Testing six moments of three qubits

X, Y, Z are Pauli matrices. Does any state have these means?
  (a) ⟨X₃⟩ = −0.4, ⟨X₁X₂⟩ = −0.4, ⟨Y₂Y₃⟩ = −0.8, ⟨Z₁Z₃⟩ = 0.2, ⟨X₁X₂X₃⟩ = 0.2, ⟨X₁Z₂Z₃⟩ = 0
  (b) ⟨X₃⟩ = 0.5, ⟨X₁X₂⟩ = 0.3, ⟨Y₂Y₃⟩ = −0.9, ⟨Z₁Z₃⟩ = −0.1, ⟨X₁X₂X₃⟩ = 0.7, ⟨X₁Z₂Z₃⟩ = 0.4
  (c) ⟨X₃⟩ = 0.4, ⟨X₁X₂⟩ = −0.4, ⟨Y₂Y₃⟩ = 0.8, ⟨Z₁Z₃⟩ = 0.4, ⟨X₁X₂X₃⟩ = −0.8, ⟨X₁Z₂Z₃⟩ = 0.6
  (d) ⟨X₃⟩ = 0.4, ⟨X₁X₂⟩ = 0, ⟨Y₂Y₃⟩ = −0.1, ⟨Z₁Z₃⟩ = 0.1, ⟨X₁X₂X₃⟩ = 0.7, ⟨X₁Z₂Z₃⟩ = −0.6

(a) For A = x₁ + x₂·X₁X₂ + x₃·X₃ + x₄·Z₁Z₃ + x₅·iY₂Z₃ with real x, every state has ⟨A†A⟩ = xᵀMx ≥ 0. Here Mᵢⱼ is the real part of ⟨Oᵢ†Oⱼ⟩, for the operators O in A:
  M₁₁ = 1; M₁₂ = ⟨X₁X₂⟩; M₁₃ = ⟨X₃⟩; M₁₄ = ⟨Z₁Z₃⟩; M₁₅ = 0
  M₂₂ = 1; M₂₃ = ⟨X₁X₂X₃⟩; M₂₄ = 0; M₂₅ = −⟨X₁Z₂Z₃⟩
  M₃₃ = 1; M₃₄ = 0; M₃₅ = ⟨Y₂Y₃⟩
  M₄₄ = 1; M₄₅ = 0
  M₅₅ = 1
With the given numbers, M = [[1, −0.4, −0.4, 0.2, 0], [−0.4, 1, 0.2, 0, 0], [−0.4, 0.2, 1, 0, −0.8], [0.2, 0, 0, 1, 0], [0, 0, −0.8, 0, 1]]. No principal 2 × 2 minor is negative. Completing squares,
  5xᵀMx = (1/5)(x₁ + 5x₄)² + (1/5)(−4x₃ + 5x₅)² + (1/5)(−2x₁ + 5x₂ + x₃)² + (8/5)(−x₁ + x₃)² + (12/5)x₁².

No square has a negative coefficient, which proves nothing by itself. But the means are those of |↑↓↑⟩ − 2|↓↑↑⟩ + |↓↑↓⟩ − 2|↓↓↓⟩ (with Z = 1 on ↑), of squared norm 10.

(b) With the given numbers, M = [[1, 0.3, 0.5, −0.1, 0], [0.3, 1, 0.7, 0, −0.4], [0.5, 0.7, 1, 0, −0.9], [−0.1, 0, 0, 1, 0], [0, −0.4, −0.9, 0, 1]]. Completing squares,
  10xᵀMx = (1/10)(−x₁ + 10x₄)² + (1/10)(−4x₂ − 9x₃ + 10x₅)² + (1/190)(50x₁ + 34x₂ + 19x₃)² + (1/836)(−113x₁ + 44x₂)² − (4077/220)x₁².

The squared forms are independent, so a negative coefficient makes xᵀMx negative for some x, and no state has these means. For example, A = 1 + X₁X₂ − 3X₃ − 2iY₂Z₃ demands 15 + 2⟨X₁X₂⟩ − 6⟨X₃⟩ − 6⟨X₁X₂X₃⟩ + 4⟨X₁Z₂Z₃⟩ + 12⟨Y₂Y₃⟩ ≥ 0, but 15 + 2·0.3 − 6·0.5 − 6·0.7 + 4·0.4 + 12·(−0.9) = −0.8.

(c) With the given numbers, M = [[1, −0.4, 0.4, 0.4, 0], [−0.4, 1, −0.8, 0, −0.6], [0.4, −0.8, 1, 0, 0.8], [0.4, 0, 0, 1, 0], [0, −0.6, 0.8, 0, 1]]. Completing squares,
  5xᵀMx = (1/5)(2x₁ + 5x₄)² + (1/5)(−3x₂ + 4x₃ + 5x₅)² + (1/20)(−5x₁ + 8x₂ − 4x₃)² + (x₁ + x₃)² + (39/20)x₁².

The means pass, and are those of 2|↑↑↑⟩ − |↑↓↑⟩ − |↑↓↓⟩ + 2|↓↑↑⟩ − |↓↓↑⟩ − 3|↓↓↓⟩, of squared norm 20.

(d) With the given numbers, M = [[1, 0, 0.4, 0.1, 0], [0, 1, 0.7, 0, 0.6], [0.4, 0.7, 1, 0, −0.1], [0.1, 0, 0, 1, 0], [0, 0.6, −0.1, 0, 1]]. Completing squares,
  10xᵀMx = (1/10)(x₁ + 10x₄)² + (1/990)(99x₁ + 40x₃)² + (1/10)(10x₂ + 7x₃ + 6x₅)² + (1/40)(−13x₃ + 16x₅)² − (587/792)x₃².

No state has these means: A = 1 + 3X₁X₂ − 3X₃ − 2iY₂Z₃ demands 23 + 6⟨X₁X₂⟩ − 6⟨X₃⟩ − 18⟨X₁X₂X₃⟩ + 12⟨X₁Z₂Z₃⟩ + 12⟨Y₂Y₃⟩ ≥ 0, but 23 − 6·0.4 − 18·0.7 + 12·(−0.6) + 12·(−0.1) = −0.4.